# Second-order perturbation theory made rigorous with dressed annihilators: one S–S σ bond and two lone pairs of the molecule CH₄S₂ (SMILES CSS)

The molecule CH₄S₂ (SMILES CSS, with its heavy atoms numbered from the left). Bond lengths in Å: S2–S3 2.04. We keep 6 electrons in 4 localized RHF/6-31G* orbitals, and freeze the other 36. Filled in the mean field: 1 = σ(S2–S3), 2 = p(S3), 3 = p(S2). Empty: 4 = σ*(S2–S3).

H = Σ h_pq E_pq + ½ Σ (pq|rs) (E_pq E_rs − δ_qr E_ps), where E_pq = a†_p↑ a_q↑ + a†_p↓ a_q↓. It is defined by these rounded integrals, in units of 10 millihartree, with h_pq = h_qp and (pq|rs) = (qp|rs) = (rs|pq). Any others are zero.
h11 = −275, h22 = −205, h33 = −205, h44 = −196, h12 = −1
(11|11) = 57, (11|22) = 38, (11|33) = 37, (11|44) = 45, (22|22) = 46, (22|33) = 23, (22|44) = 34, (33|33) = 47, (33|44) = 35, (44|44) = 41
(12|12) = 2, (13|13) = 2, (14|14) = 10, (24|24) = 2, (34|34) = 2
(22|14) = −8, (33|14) = 8, (44|14) = 1
(12|24) = −2, (13|34) = 2

Proved bounds are rounded outwards, and the gaps between them come from the printed numbers. Means, estimates and other approximate numbers below are rounded one at a time, so a list of them can miss its exact total in the last digit, and one that shows as zero may just be small.

The aim is to bound the lowest energy E of 6 electrons from below. The plan, which follows Hastings, is to square operators that annihilate the ground state to first order in the repulsion. Write E12 for E_pq with p = 1 and q = 2, n1 = E11, T12 = E12 + E21, a1 = a_1↑ and |A|² = A†A.

## Normal order about the mean field

The mean-field determinant Φ = |2220⟩ has the energy −836, which is worked out below. Let i and j run over its filled orbitals and a and b over its empty ones, and count holes and excited electrons by x1 = 2 − n1, x2 = 2 − n2, x3 = 2 − n3 and x4 = n4. Then
H = −836 + F + V + V† + W,
where V = ½ Σ (ia|jb) E_ai E_bj excites two electrons:
V = 5 E41² + E42² + E43²
W is the rest of the repulsion, written with operators X_pq (p ≤ q) that give zero on Φ: the de-excitations E_ia, the T_ij and T_ab, and δn_p, which is n_p less its value in Φ. It is Σ (pq|rs) X_pq† X_rs, with a factor ½ on each term in which neither X is a de-excitation. That leaves a one-electron operator F. It is the Fock operator, measured from Φ,
72 x1 + 39 x2 + 40 x3 + 18 x4 − T12
less the self-repulsion that W gives to a single hole or excited electron, which is ½ Σ_k (ik|kj) or ½ Σ_c (ac|cb), summed over the orbitals on its own side:
F = 41.5 x1 + 15 x2 + 15.5 x3 − 2.5 x4 − T12

## A trial state

H is small enough to diagonalize numerically, so we use the ground state and its energy to choose a short trial state, allowing up to seven configurations and 26 determinants in all. For an upper bound, mix these configurations, where |2220⟩ means a†_1↑ a†_1↓ a†_2↑ a†_2↓ a†_3↑ a†_3↓ acting on the vacuum, and so on:
φ1 = |2220⟩
φ2 = |0222⟩
φ3 = |2202⟩
The determinant |2220⟩ has the energy −2·275 − 2·205 − 2·205 + 57 + 46 + 47 + 4·38 + 4·37 + 4·23 − 2·2 − 2·2 = −836. By the Slater–Condon rules, the lower triangle of ⟨φi|H + 836|φj⟩ is
φ1: 0
φ2: 10, 118
φ3: 2, 2, 68
Take ψ = 50 φ1 − 4 φ2 − φ3. Then ⟨ψ|H + 836|ψ⟩ = −2228 and ⟨ψ|ψ⟩ = 2517, so E ≤ −836 − 2228/2517 ≤ −836.88.

For comparison, second-order perturbation theory lowers the energy by Σ (ia|jb)(2 (ia|jb) − (ib|ja))/(ε_a + ε_b − ε_i − ε_j). With the diagonal of the Fock matrix as ε, and one term for each set of orbitals, that is 100/180 + 4/114 + 4/116 ≈ 0.63. It is an estimate, and not a bound in either direction.

## Dropping the rest of the repulsion

W gives zero on Φ, so dropping it costs nothing at first order. But it has to be nonnegative, and the factor ½, or the rounding of the integrals, can spoil that. Here T12² has the coefficient 1, |E24|² has 2 and each of their cross terms −2, whose square is more than the product. Add a little of some |X|², and pay for that out of F, using |E_ia|² ≤ x_i + x_a, δn_p² ≤ 2 x_p, and T_pq² ≤ 2 x_p + 2 x_q for two filled or two empty orbitals. Where W has some to spare, it can give to F instead, because an integer q has q² ≥ ±q. We tune these amounts numerically for the best bound, together with the weights of the squares in the next section.

Since the δn add up to zero, δn4 can be eliminated, and an exact Cholesky factorization of the coefficients then shows that
W + 2.9 δn2² + 0.9 T12² + 1.1 T13² + 0.2|E24|² − 2.6 δn1² − 0.4 δn3² − 3.5(δn1 + δn4)² ≥ 0.
Use (δn1 + δn4)² ≥ −x1 + x4. The terms after W are at most 4.9 x1 + 7.8 x2 + 1.8 x3 − 3.3 x4, which comes out of F.

## Dressing the annihilators

To first order the ground state is (1 − ½ Σ t_iajb E_ai E_bj) Φ, for some amplitudes t. To that order it is annihilated by a_a + θ_a and by a_i† + θ_i, where
θ_a = Σ t_iajb a_i E_bj (summed over i, j, b) and θ_i = −Σ t_iajb a_a† E_bj (summed over a, j, b).
Square each of these with a weight w_p, and add its partner w_p |θ_p†|², and the same for spin down. The squares contain w_p x_p, which comes out of F. Their cross terms add up to exactly V + V† if
t_iajb = (ia|jb)/(w_i + w_a + w_j + w_b).
What remains is the anticommutator w_p (θ†θ + θθ†), in which the partner has cancelled the terms with six fermion operators. To bound it, expand θ = Σ c_m m, where each m is a different product of three operators that create holes or excited electrons. Each m†m + mm† is at most 1. If m and m′ have no factor in common, m† anticommutes with m′. If they share one or two factors, their cross terms are at most ½ |c c′| or |c c′| times the number of holes and excited electrons in the spin orbitals that they don't share.

The constants add up to the second-order formula with w_a in place of ε_a and −w_i in place of ε_i, so the weights should be as large as F allows. Its coefficients of x, after paying for W, are (36.6, 7.2, 13.7, 0.8). There are as many holes as excited electrons, so a chemical potential can move any amount from one side to the other. Only the sums w_i + w_a matter, and the tightest limit is about w2 + w4 ≤ 8. It can be worth exceeding a limit, but then the leftover one-electron operator goes negative, and that is paid for below. To avoid that, some must also be kept back for the cross terms, and a term b T_pq between two filled or two empty orbitals needs the amounts kept back from them to have a product of about b² or more. We alternate between tuning and adjusting what is kept back for the cross terms, and stop after three adjustments. Tuning the weights numerically, together with the changes to W, gives
w1 = 32, w2 = 3.3, w3 = 10, w4 = 3.3
The second-order formula then gives 100/70.6 + 4/13.2 + 4/26.6 ≈ 1.87.
With Σ for the sum over the two spins, and rounding up,
θ1 = −(10/70.6) a4†E41
32 Σ (θ1†θ1 + θ1θ1†) ≤ 1.29
θ2 = −(2/13.2) a4†E42
3.3 Σ (θ2†θ2 + θ2θ2†) ≤ 0.16
θ3 = −(2/26.6) a4†E43
10 Σ (θ3†θ3 + θ3θ3†) ≤ 0.12
θ4 = (10/70.6) a1E41 + (2/13.2) a2E42 + (2/26.6) a3E43
3.3 Σ (θ4†θ4 + θ4θ4†) ≤ 0.33 + 0.11 x1 + 0.11 x2 + 0.08 x3

Subtracting all this leaves the one-electron operator
4.49 x1 + 3.79 x2 + 3.62 x3 − 2.5 x4 − T12
It is zero in Φ. Filling the lowest eigenvectors of its matrix, with their eigenvalues bounded in exact arithmetic, shows that it is never below 0. Hence
E ≥ −836 − 1.29 − 0.16 − 0.12 − 0.33 = −837.9

The lower bound is at most 1.02 below the upper bound. Evaluating each nonnegative part in ψ shows where that slack lies.

| part | slack |
| --- | --- |
| the squares of the dressed operators | 0.65 |
| their partners | 0.01 |
| the bounds on the anticommutators | 0.03 |
| the dropped W, and the bounds on the terms added to it | 0.30 |
| the leftover one-electron operator | 0.03 |

We also tried keeping parts of |E14|² and |E24|² back from W and dressing them too, but tuning showed that little or nothing is worth keeping, so we stay with the simpler proof. For such a try we roughly estimate each de-excitation's gain, and take up to four, in the order of their orbitals, from those whose estimates are over 8% of the largest.

## Result

So −837.90 ≤ E ≤ −836.88 is proved for this Hamiltonian. The window is 1.02 wide (about 10 millihartree), against the 0.88 by which the upper bound lies below the mean-field determinant. Diagonalizing in floating point gives E ≈ −836.94, which isn't part of the proof.

# The same method for one C–H σ bond and three empty orbitals of [H₃C···H···BeH]⁺ with H1 1.09 Å from C and 2.57 Å from Be

The reacting complex [H₃C···H···BeH]⁺, with H1 1.09 Å from C and 2.57 Å from Be, in a straight line. Its heavy atoms lie along y. We keep 2 electrons in 5 localized RHF/def2-SVP orbitals, and freeze the other 12. Filled in the mean field: 1 = σ(H1–C). Empty: 2 = px(Be), 3 = pz(Be), 4 = sp(Be), 5 = σ*(H1–C).

H = Σ h_pq E_pq + ½ Σ (pq|rs) (E_pq E_rs − δ_qr E_ps), where E_pq = a†_p↑ a_q↑ + a†_p↓ a_q↓. It is defined by these rounded integrals, in millihartree, with h_pq = h_qp and (pq|rs) = (qp|rs) = (rs|pq). Any others are zero.
h11 = −1515, h22 = −525, h33 = −525, h44 = −709, h55 = −629, h14 = 79, h15 = −26, h45 = −91
(11|11) = 666, (11|22) = 178, (11|33) = 178, (11|44) = 261, (11|55) = 624, (22|22) = 365, (22|33) = 327, (22|44) = 338, (22|55) = 171, (33|33) = 365, (33|44) = 338, (33|55) = 171, (44|44) = 439, (44|55) = 248, (55|55) = 640
(12|12) = 1, (13|13) = 1, (14|14) = 23, (15|15) = 150, (23|23) = 19, (24|24) = 37, (34|34) = 37, (45|45) = 7
(11|14) = −79, (11|15) = 26, (11|45) = −9, (22|14) = 24, (22|15) = 23, (22|45) = −12, (33|14) = 24, (33|15) = 23, (33|45) = −12, (44|14) = 30, (44|15) = 44, (44|45) = −14, (55|14) = −71, (55|15) = −2, (55|45) = −2
(12|24) = 5, (13|34) = 5, (14|15) = 2, (14|45) = 2, (15|45) = −26, (24|25) = −2, (34|35) = −2

The aim is to bound the lowest energy E of 2 electrons from below.

## Normal order about the mean field

The mean-field determinant Φ = |20000⟩ has the energy −2364, which is worked out below. Let i and j run over its filled orbitals and a and b over its empty ones, and count holes and excited electrons by x1 = 2 − n1, x2 = n2, x3 = n3, x4 = n4 and x5 = n5. Then
H = −2364 + F + V + V† + W,
where V = ½ Σ (ia|jb) E_ai E_bj excites two electrons:
V = 0.5 E21² + 0.5 E31² + 11.5 E41² + 2 E41E51 + 75 E51²
W is the rest of the repulsion, written with operators X_pq (p ≤ q) that give zero on Φ: the de-excitations E_ia, the T_ij and T_ab, and δn_p, which is n_p less its value in Φ. That leaves a one-electron operator F. It is the Fock operator, measured from Φ,
849 x1 − 170 x2 − 170 x3 − 210 x4 + 469 x5 − 111 T45
less the self-repulsion that W gives to a single hole or excited electron, which is ½ Σ_k (ik|kj) or ½ Σ_c (ac|cb), summed over the orbitals on its own side:
F = 516 x1 − 380.5 x2 − 380.5 x3 − 470 x4 + 145.5 x5 − 101 T45

## A trial state

H is small enough to diagonalize numerically, so we use the ground state and its energy to choose a short trial state, allowing up to seven configurations and 26 determinants in all. For an upper bound, mix these configurations, where |20000⟩ means a†_1↑ a†_1↓ acting on the vacuum, and so on:
φ1 = |20000⟩
φ2 = |00002⟩
φ3 = |00020⟩
The determinant |20000⟩ has the energy −2·1515 + 666 = −2364. By the Slater–Condon rules, the lower triangle of ⟨φi|H + 2364|φj⟩ is
φ1: 0
φ2: 150, 1746
φ3: 23, 7, 1385
Take ψ = 50 φ1 − 4 φ2 − φ3. Then ⟨ψ|H + 2364|ψ⟩ = −32923 and ⟨ψ|ψ⟩ = 2517, so E ≤ −2364 − 32923/2517 ≤ −2377.0.

For comparison, second-order perturbation theory lowers the energy by Σ (ia|jb)(2 (ia|jb) − (ib|ja))/(ε_a + ε_b − ε_i − ε_j). With the diagonal of the Fock matrix as ε, and one term for each set of orbitals, that is 1/1358 + 1/1358 + 529/1278 + 8/1957 + 22500/2636 ≈ 9.0.

## Dropping the rest of the repulsion

W gives zero on Φ, so dropping it costs nothing at first order. But it has to be nonnegative, and the factor ½, or the rounding of the integrals, can spoil that. Here |E15|² has the coefficient 150, T45² has 3.5 and each of their cross terms −26, whose square is more than the product. Add a little of some |X|², and pay for that out of F, using |E_ia|² ≤ x_i + x_a, δn_p² ≤ 2 x_p, and T_pq² ≤ 2 x_p + 2 x_q for two filled or two empty orbitals. Where W has some to spare, it can give to F instead, because an integer q has q² ≥ ±q.

Since the δn add up to zero, δn5 can be eliminated, and an exact Cholesky factorization of the coefficients then shows that
W + |E12|² + |E13|² + 54|E14|² + T25² + T35² + 3 T45² − 3 δn1² − δn4² − 17 δn5² − 125(δn1 + δn5)² ≥ 0.
Use (δn1 + δn5)² ≥ x1 − x5. The terms after W are at most −72 x1 + 3 x2 + 3 x3 + 59 x4 + 118 x5, which comes out of F.

## Dressing the annihilators

The constants add up to the second-order formula with w_a in place of ε_a and −w_i in place of ε_i, so the weights should be as large as F allows. Its coefficients of x, after paying for W, are (588, −383.5, −383.5, −529, 27.5). Only the sums w_i + w_a matter, and the tightest limit is about w1 + w4 ≤ 59. It can be worth exceeding a limit, but then the leftover one-electron operator goes negative, and that is paid for below. Tuning the weights numerically, together with the changes to W, gives
w1 = 9, w2 = 194, w3 = 194, w4 = 9, w5 = 331
The second-order formula then gives 1/406 + 1/406 + 529/36 + 8/358 + 22500/680 ≈ 47.8.
With Σ for the sum over the two spins, and rounding up,
θ1 = −(1/406) a2†E21 − (1/406) a3†E31 − (23/36) a4†E41 − (2/358) a4†E51 − (2/358) a5†E41 − (150/680) a5†E51
9 Σ (θ1†θ1 + θ1θ1†) ≤ 8.3 + 0.1 x2 + 0.1 x3 + 1.4 x4 + 1.4 x5
θ2 = (1/406) a1E21
194 Σ (θ2†θ2 + θ2θ2†) ≤ 0.1
θ3 = (1/406) a1E31
194 Σ (θ3†θ3 + θ3θ3†) ≤ 0.1
θ4 = (23/36) a1E41 + (2/358) a1E51
9 Σ (θ4†θ4 + θ4θ4†) ≤ 7.4 + 0.1 x4 + 0.1 x5
θ5 = (2/358) a1E41 + (150/680) a1E51
331 Σ (θ5†θ5 + θ5θ5†) ≤ 32.3 + 0.5 x4 + 0.5 x5

Subtracting all this leaves the one-electron operator
579 x1 − 577.6 x2 − 577.6 x3 − 540 x4 − 305.5 x5 − 101 T45
It is zero in Φ. Filling the lowest eigenvectors of its matrix, with their eigenvalues bounded in exact arithmetic, shows that it is never below 0. Hence
E ≥ −2364 − 8.3 − 0.1 − 0.1 − 7.4 − 32.3 = −2412.2

The lower bound is at most 35.2 below the upper bound.

| part | slack |
| --- | --- |
| the squares of the dressed operators | 27.1 |
| their partners | 0.2 |
| the bounds on the anticommutators | 0.5 |
| the dropped W, and the bounds on the terms added to it | 3.8 |
| the leftover one-electron operator | 3.5 |
| rounding of the total and of the rows above | 0.1 |

We also tried keeping parts of |E14|² and |E15|² back from W and dressing them too, but that raised the bound by only about 0.8, so we stay with the simpler proof.

## Result

So −2412.2 ≤ E ≤ −2377.0 is proved for this Hamiltonian. The window is 35.2 millihartree wide, against the 13 by which the upper bound lies below the mean-field determinant. Diagonalizing in floating point gives E ≈ −2377.4, which isn't part of the proof.